Bounds on the magnetization curve of the spin-1/2 Heisenberg antiferromagnet on a 1/9-depleted triangular lattice, J = (1, 2/3, 3/4)

Spins 1/2 sit on an infinite triangular lattice with 1/9 of its sites removed. Its 2D cell has eight sites (A1, A2, B1 to B6), and B2(1,0) is B2 shifted by (1,0) cells. Each cell's 21 bonds form three symmetry classes:
class 1, J₁ = 1: B1–B2(1,0), B1–B4, B2–B6, B3–B5, B3–B6(0,1), B4–B5(1,−1) (making hexagons)
class 2, J₂ = 2/3: A1–B1, A1–B2, A1–B3, A1–B4, A1–B5, A1–B6, A2–B1, A2–B2(1,0), A2–B3, A2–B4(0,1), A2–B5(1,0), A2–B6(0,1) (making a connected net)
class 3, J₃ = 3/4: B1–B3, B2–B5, B4–B6 (making dimers)
H = Σ J Sᵢ·Sⱼ − h Σ Sᶻᵢ counts each bond once, with ħ = 1. Bound the ground-state energy per site e at every h ≥ 0, and the field h* at which all spins become polarized.

Decimal bounds and ranges are rounded outwards (lower ends down, upper ends up), the cone's coefficient of sin²θ up and its highest h down. Gaps and the trial energy's size come from the rounded bounds.

Let c₁, c₂, c₃ be the mean of ⟨S·S⟩ over each class, and m that of ⟨Sᶻ⟩, which by site letter is m = (1/4)m(A) + (3/4)m(B). Then e = (3/4)c₁ + c₂ + (9/32)c₃ − hm. A piece with total spin T has Tᶻ ≤ T, so any rising line under its levels, plotted against T, is an operator inequality in Tᶻ. Averaged over the piece's symmetry copies, it holds for these means in any state. S₁, S₂, … are a piece's spins as listed, and a sum of spins shares its letter with its quantum number.

The bond B1–B2(1,0) has levels −3/4, 1/4 at T = 0, 1, so c₁ ≥ max[−3/4, 2m(B) − 3/4].
The bond A1–B1 likewise gives c₂ ≥ max[−3/4, m(A) + m(B) − 3/4].
The bond B1–B3 likewise gives c₃ ≥ max[−3/4, 2m(B) − 3/4].
(a) On the triangle {A1, B1, B4}, T = S₁+S₂+S₃ gives S₁·S₂ + S₁·S₃ + S₂·S₃ = (1/2)T(T+1) − 9/8. Its lowest level for each T is −3/4, 3/4 at T = 1/2, 3/2, and Tᶻ averages to m(A) + 2m(B). So
  c₁ + 2c₂ ≥ max[−3/4, (3/2)m(A) + 3m(B) − 3/2].
(b) On the 5-site piece {B1, B2(1,0), A1, B3, B4}, K = S₄+S₅, L = S₃+K, M = S₂+L and T = S₁+M give 3S₁·M + S₃·K = (3/2)T(T+1) − (3/2)M(M+1) + (1/2)L(L+1) − (1/2)K(K+1) − 3/2. Its lowest level for each T is −4, −4, 7/2 at T = 1/2, 3/2, 5/2, and Tᶻ averages to m(A) + 4m(B). So
  6c₁ + 5c₂ + 3c₃ ≥ max[−4, (15/2)m(A) + 30m(B) − 61/4].

Minimizing e under these, with c₁ ≤ 1/4, c₂ ≤ 1/4, c₃ ≤ 1/4, |m(A)| ≤ 1/2 and |m(B)| ≤ 1/2, gives a broken line:
h | optimal c₁, c₂, c₃ | optimal m(A), m(B) | e ≥
0 to 3/16 | 1/28, −11/28, −3/4 | 5/14, 0 | −517/896 − (5/56)h
3/16 to 15/28 | −5/52, −17/52, −31/52 | 9/26, 1/13 | −943/1664 − (15/104)h
15/28 to 369/148 | −17/52, −11/52, −17/52 | 1/13, 11/52 | −913/1664 − (37/208)h
369/148 to 41/12 | −79/164, 11/164, −79/164 | 1/2, 11/82 | −55/128 − (37/164)h
above 41/12 | 1/4, 1/4, 1/4 | 1/2, 1/2 | 65/128 − (1/2)h
As e is concave in h, and its slope is at least −1/2, only the corners need proof, each by a positive combination of the inequalities:
  h = 0: e = (15/224)c₃ + (9/28)(c₁ + 2c₂) + (1/14)(6c₁ + 5c₂ + 3c₃) ≥ −45/896 − 27/112 − 2/7 = −517/896
  h = 3/16: e = (3/64)(c₂ − m(A) − m(B)) + (3/64)(c₃ − 2m(B)) + (9/32)(c₁ + 2c₂) + (5/64)(6c₁ + 5c₂ + 3c₃) ≥ −9/256 − 9/256 − 27/128 − 5/16 = −19/32
  h = 15/28: e = (15/224)(c₃ − 2m(B)) + (13/56)(c₁ + 2c₂) + (5/112)(2c₁ + 4c₂ − 3m(A) − 6m(B)) + (1/14)(6c₁ + 5c₂ + 3c₃) ≥ −45/896 − 39/224 − 15/112 − 2/7 = −577/896
  h = 369/148: e = (39/296)(c₁ − 2m(B)) + (213/1184)(c₃ − 2m(B)) + (123/592)(2c₁ + 4c₂ − 3m(A) − 6m(B)) + (5/148)(6c₁ + 5c₂ + 3c₃) ≥ −117/1184 − 639/4736 − 369/592 − 5/37 = −127/128
  h = 41/12: e = (5/48)(−m(A)) + (1/4)(c₁ − 2m(B)) + (9/32)(c₃ − 2m(B)) + (1/4)(2c₁ + 4c₂ − 3m(A) − 6m(B)) ≥ −5/96 − 3/16 − 27/128 − 3/4 = −461/384

Trial states give upper bounds. In the cone state the spins have azimuth 0° at A1, 0° at A2, 105° at B1, 255° at B2, 255° at B3, 255° at B4, 105° at B5, 105° at B6 in every cell, and one polar angle θ. So e ≤ −0.2879 sin²θ + (65/128) cos²θ − (1/2)h cos θ, which is least at cos θ ≈ 0.3142 h, up to 1.
State 1 has B1, B5 and B6 down and the rest up: c₁ = −1/4, c₂ = 0, c₃ = −1/4 and m = 1/8, so e ≤ −33/128 − (1/8)h.
State 2 has all spins up: c₁ = 1/4, c₂ = 1/4, c₃ = 1/4 and m = 1/2, so e ≤ 65/128 − (1/2)h.

The pieces are added one at a time below. Gaps are relative to 0.287, the size of the trial energy at h = 0. The last column is what the inequalities allow once e is at most the trial energy, before that is rounded.
h | e ≥ from bonds | with (a) | with (b) | e ≤ | gap | m over its saturated value
0 | −1.524 | −0.774 | −0.578 | −0.287 (cone) | 101% | ≤ 0.54
0.5 | −1.524 | −0.836 | −0.639 | −0.320 (state 1) | 111% | ≤ 0.61
1 | −1.524 | −0.899 | −0.727 | −0.382 (state 1) | 120% | ≤ 0.68
1.5 | −1.524 | −0.961 | −0.816 | −0.464 (cone) | 123% | ≤ 0.77
2 | −1.524 | −1.024 | −0.905 | −0.602 (cone) | 106% | 0.02 to 0.85
2.5 | −1.524 | −1.086 | −0.994 | −0.778 (cone) | 75% | 0.16 to 0.93
3 | −1.524 | −1.149 | −1.107 | −0.994 (cone) | 39% | 0.28 to 0.99

Above h = 41/12 the lower bound equals the polarized state's energy, so h* ≤ 41/12 < 3.417. The cone is lower than that state up to h = 3.182. Small tilts εu, with u = 0, 0, 1, −1, −1, −1, 1, 1 on A1, A2, B1, B2, B3, B4, B5, B6, do better. As Σ(uᵢ − uⱼ)² is 24, 12 and 12 by class, they change a cell's energy by ε²/2 times hΣSᵢuᵢ² − ΣJSᵢSⱼ(uᵢ − uⱼ)² = 3h − 41/4, which is negative for h < 41/12. So h* = 41/12 exactly.